How a Zeeman field on N1 polarizes the rest of uracil

Uracil, C₄H₄N₂O₂, is the planar ring NH–C(O)–NH–C(O)–CH–CH, numbered 1 to 6 in that order, with O7 on C2 and O8 on C4. The ring atoms lie on a circle in the yz plane, with z pointing from its centre to N1 and numbers increasing from +z towards +y, and outside bonds are radial. It has N1–C2 = 1.39, C2–N3 = 1.39, N3–C4 = 1.40, C4–C5 = 1.47, C5–C6 = 1.36, C6–N1 = 1.37, C2–O7 = 1.22, C4–O8 = 1.22, N–H = 1.01 and C–H = 1.09 Å. Ĥ is the Coulomb Hamiltonian of 10 π electrons (48 more are frozen) in 8 orbitals: π₁² π₂² π₃² π₄² π₅² of Hartree–Fock (RHF) in cc-pVDZ, and the 3 virtual π combinations closest to the STO-3G space. Its rounded integrals define a finite-basis problem, not the continuum one. Energies are in Eh, with totals counted from E(RHF) = −412.495 Eh. The Fock levels are π₁ −0.660 (25% on C2), π₂ −0.562 (30% on O8), π₃ −0.518 (25% on O7), π₄ −0.424 (44% on N3), π₅ −0.358 (44% on C5), π₆ 0.184 (41% on C6), π₇ 0.247 (48% on C2) and π₈ 0.386 (28% on C4). Percentages are uncertified weights of orbitals on atoms and, below, of vectors in excitations i → a of the RHF determinant (only the largest are listed).

ψ is the lowest of 1176 ¹A′ states (in Cs), with energy E₀. Let O_b be the π spin S_z on atom b, in Löwdin-orthogonalized projections of the valence STO-3G functions. Adding −εO_a to Ĥ, where a is N1, changes ⟨O_b⟩ by εR_b to first order. Bound R_b, first when b is O8. Bounds are rounded outwards. Widths are taken from the printed bounds; other table entries, intermediate steps and diagnostics use unrounded values.

As an exception, the self-response's ratio to the uncoupled one comes from the printed numbers. Its range is rounded outwards.

R_b = 2⟨f|K⁻¹|g⟩, where K = Ĥ − E₀, and f and g are O_aψ and O_bψ, both triplets. An untimed diagonalization, then verified, supplies ψ and the gap in K ⪰ Δ for each symmetry in which f has a part:
symmetry | states | lowest state | Δ | f consists of | ‖f‖ | ‖g‖ | ⟨f, g⟩
³A′ | 1512 | 77% π₅ → π₆ | 0.201 | 9.7% π₅ → π₈ and 9.1% π₃ → π₈ | 0.2597 | 0.365 | −0.0035

For any x and y, with residuals r = f − Kx and s = g − Ky, J = ⟨f, y⟩ + ⟨x, s⟩ is off by ⟨r|K⁻¹|s⟩. As ‖2K⁻¹ − 1/Δ‖ ≤ 1/Δ, R_b lies in 2J + (⟨r, s⟩ ± ‖r‖‖s‖)/Δ (Barnsley–Robinson). With x = y = 0 this is (−0.003519 ± 0.2597×0.3650)/0.201 ≈ [−0.49, 0.46]. Taking x = f/ω, with f's mean excitation energy ω = 0.449, and y likewise, gives −0.0403 + (−0.001935 ± 0.07475×0.09556)/0.201 ≈ [−0.086, −0.014]. Later rows make J stationary in larger spaces: the span of O_cψ over all atoms c, or excitations of the determinant. Widths are relative to the uncertified R_b = −0.0551.
x and y | dimension | ms | 2J | centre shift | ± | R_b | relative width | R_a
x = y = 0 | 0 | 15 | 0 | −0.018 | 0.472 | [−0.49, 0.46] | 1720% | [0.00, 0.68]
x ∝ f, y ∝ g | 1 | 20 | −0.0403 | −0.0096 | 0.0355 | [−0.086, −0.014] | 131% | [0.300, 0.357]
span of all O_cψ | 7 | 19 | −0.051 | −0.0057 | 0.0225 | [−0.080, −0.034] | 83% | [0.310, 0.355]
singles | 15 | 33 | −0.04 | −0.034 | 0.285 | [−0.36, 0.22] | 1050% | [0.26, 0.60]
up to doubles | 150 | 32 | −0.043 | −0.032 | 0.265 | [−0.35, 0.20] | 998% | [0.27, 0.58]
up to triples | 600 | 43 | −0.0547 | −0.0022 | 0.0158 | [−0.073, −0.041] | 58% | [0.324, 0.344]
up to quadruples | 1170 | 92 | −0.0549 | −0.0013 | 0.0096 | [−0.066, −0.046] | 36% | [0.325, 0.336]
up to quintuples | 1467 | 140 | −0.0551159 | −0.0000003 | 0.0000154 | [−0.055132, −0.055100] | 0.058% | [0.326346, 0.326384]

The 7 vectors made from the correlated ψ give an interval 12 times narrower than the 150 excitations of the determinant.

For all atoms, beside the uncertified sum over uncoupled RHF orbitals:
b | bonds from N1 | ⟨f, g⟩ | uncoupled | x ∝ f, y ∝ g | span of all O_cψ | up to quintuples | first of all the trial spaces to fix the sign
N1 | 0 | 0.0674 | 0.159 | [0.300, 0.357] | [0.310, 0.355] | [0.326346, 0.326384] | x ∝ f, y ∝ g
C2 | 1 | −0.0230 | −0.043 | [−0.112, −0.037] | [−0.086, −0.051] | [−0.065221, −0.065181] | x ∝ f, y ∝ g
C6 | 1 | −0.0207 | −0.035 | [−0.11, 0.03] | [−0.059, 0.027] | [−0.011218, −0.011157] | up to quintuples
N3 | 2 | 2×10⁻⁵ | −0.002 | [−0.019, 0.039] | [−0.011, 0.035] | [0.009571, 0.009602] | up to quadruples
C5 | 2 | −0.0099 | −0.035 | [−0.17, −0.02] | [−0.157, −0.065] | [−0.115284, −0.115245] | x ∝ f, y ∝ g
O7 | 2 | −0.0099 | −0.027 | [−0.117, −0.063] | [−0.109, −0.079] | [−0.092318, −0.092275] | x ∝ f, y ∝ g
C4 | 3 | −0.0005 | −0.007 | [−0.053, 0.044] | [−0.021, 0.024] | [0.003098, 0.003129] | up to quintuples
O8 | 4 | −0.0035 | −0.011 | [−0.086, −0.014] | [−0.080, −0.034] | [−0.055132, −0.055100] | x ∝ f, y ∝ g

Alternation of the sign with the number of bonds provably fails at C5, O7, C4 and O8. The uncoupled estimate has the wrong sign at N3 and C4. By the best bounds on R_a, the self-response is 2.05 to 2.06 times the uncoupled one.